Three gravitating masses, 1, 4 and 16

In the 3D continuum (ħ = 1), three particles with masses 1, 4 and 16 have
H = p₁²/2 + p₂²/8 + p₃²/32 − 4/r₁₂ − 16/r₁₃ − 64/r₂₃.
E is the bottom of the spectrum at zero total momentum.

Final and intermediate bounds are rounded outwards (lower ones down, upper ones up), with their coefficients rounded in the safe direction and the minima after the result to the nearest. Gaps come from the printed bounds.

1. Pairs. If the momentum k is conjugate to a separation r, then ak² − g/r is a hydrogen atom, so at least −g²/(4a). A sum of such terms is at least the sum of their minima. If each particle splits its kinetic energy equally among its pairs, they get a = 5/16, 17/64, 5/64, and E ≥ −(16/(5/16) + 256/(17/64) + 4096/(5/64))/4 = −227136/17 ≥ −13361.

2. Pairs at zero total momentum. Each of these momenta is conjugate to its pair's separation, and is squared using p₁ + p₂ + p₃ = 0:
k₁₂ = p₁, k₁₂² = p₁²
k₁₃ = 1.01p₁ + p₃/100, k₁₃² = 1.01p₁² + 0.0101p₂² − p₃²/100
k₂₃ = 0.773p₂ − 0.227p₃, k₂₃² = −0.175471p₁² + 0.773p₂² + 0.227p₃²
The kinetic energy is at least 0.104k₁₂² + 0.419k₁₃² + 0.156k₂₃², term by term:
p₁²: 0.104 + 1.01·0.419 − 0.175471·0.156 ≤ 1/2
p₂²: 0.0101·0.419 + 0.773·0.156 ≤ 1/8
p₃²: −0.01·0.419 + 0.227·0.156 ≤ 1/32
So E ≥ −(16/0.104 + 256/0.419 + 4096/0.156)/4 ≥ −6756.

3. Local energy. The positive ψ = exp(−3.2r₁₂ − 256r₁₃/17 − 204.8r₂₃) cancels every 1/r, and by Barta's inequality E is at least the least value of
Hψ/ψ = −6.4 − 2048/17 − 6553.6 − (4096/85)·cos θ₁ − 163.84·cos θ₂ − (16384/85)·cos θ₃,
where θᵢ is the triangle's angle at i. With unit vectors eᵢ along the opposite sides, taken round the triangle, Σ wᵢ cos θᵢ = w₁w₂w₃(Σ 1/wᵢ² − |Σ eᵢ/wᵢ|²)/2. Here that vector's length is at least 85/4096 − 85/16384 − 25/4096 ≥ 0, so the cosine terms are largest on a line with particle 1 in the middle, where they give 16384/85 + 163.84 − 4096/85 = 131072/425. So E ≥ −6989.

4. A trial state. Any state's mean energy bounds E from above. Put r₁₂ = x + y, r₁₃ = x + z, r₂₃ = y + z, with volume r₁₂r₁₃r₂₃ dx dy dz. For the weight exp(−αx − βy − γz), let Π = αβγ. In units of 1/Π³, the overlap (the integral of 1) is 2(α + β + γ)(αβ + αγ + βγ) − 4Π, and the integral of 1/r₁₂ is 2α²β² + (α + β + γ)Π. By parts, ψ = e^(−F) has ⟨p²⟩ = ⟨∇²F⟩/2. Take ψ = exp(−r₁₃/2 − 5r₂₃).
ψ² has (α, β, γ) = (1, 10, 11), Π = 110 and overlap 2·22·131 − 4·110 = 5324. 1/r₁₂ gives 2·10² + 2420 = 2620, 1/r₁₃ gives 2·11² + 2420 = 2662 and 1/r₂₃ gives 2·110² + 2420 = 26620.
Then p₁² gives (1/2)·2662 = 1331, p₂² gives 5·26620 = 133100 and p₃² gives (1/2)·2662 + 5·26620 = 134431. The kinetic energy is (1/2)·1331 + (1/8)·133100 + (1/32)·134431 = 688127/32 and the net attraction is 4·2620 + 16·2662 + 64·26620 = 1756752.
Multiplying the exponents by λ gives ⟨H⟩ ≤ 4.0391λ² − 329.96λ. At λ ≈ 40.85, E ≤ −329.96²/(4·4.0391) ≤ −6738.

Result: −6756 ≤ E ≤ −6738. Relative to the trial state's total binding, 6738, the gaps are 98.3% (equal shares), 0.27% (tuned shares) and 3.7% (local energy). A large basis gives −6743 (uncertified), 13 above the lower bound and 5 below the upper.

In the trial state at λ = 40.85, ⟨p₁²⟩ ≈ 417.18, ⟨p₂²⟩ ≈ 41718 and ⟨p₃²⟩ ≈ 42135. The pair terms of step 2 then average:
12: 0.104·417.18 − 4·20.103 ≈ −37, against the minimum −38
13: 0.419·421.35 − 16·20.425 ≈ −150, against the minimum −153
23: 0.156·41739 − 64·204.25 ≈ −6561, against the minimum −6564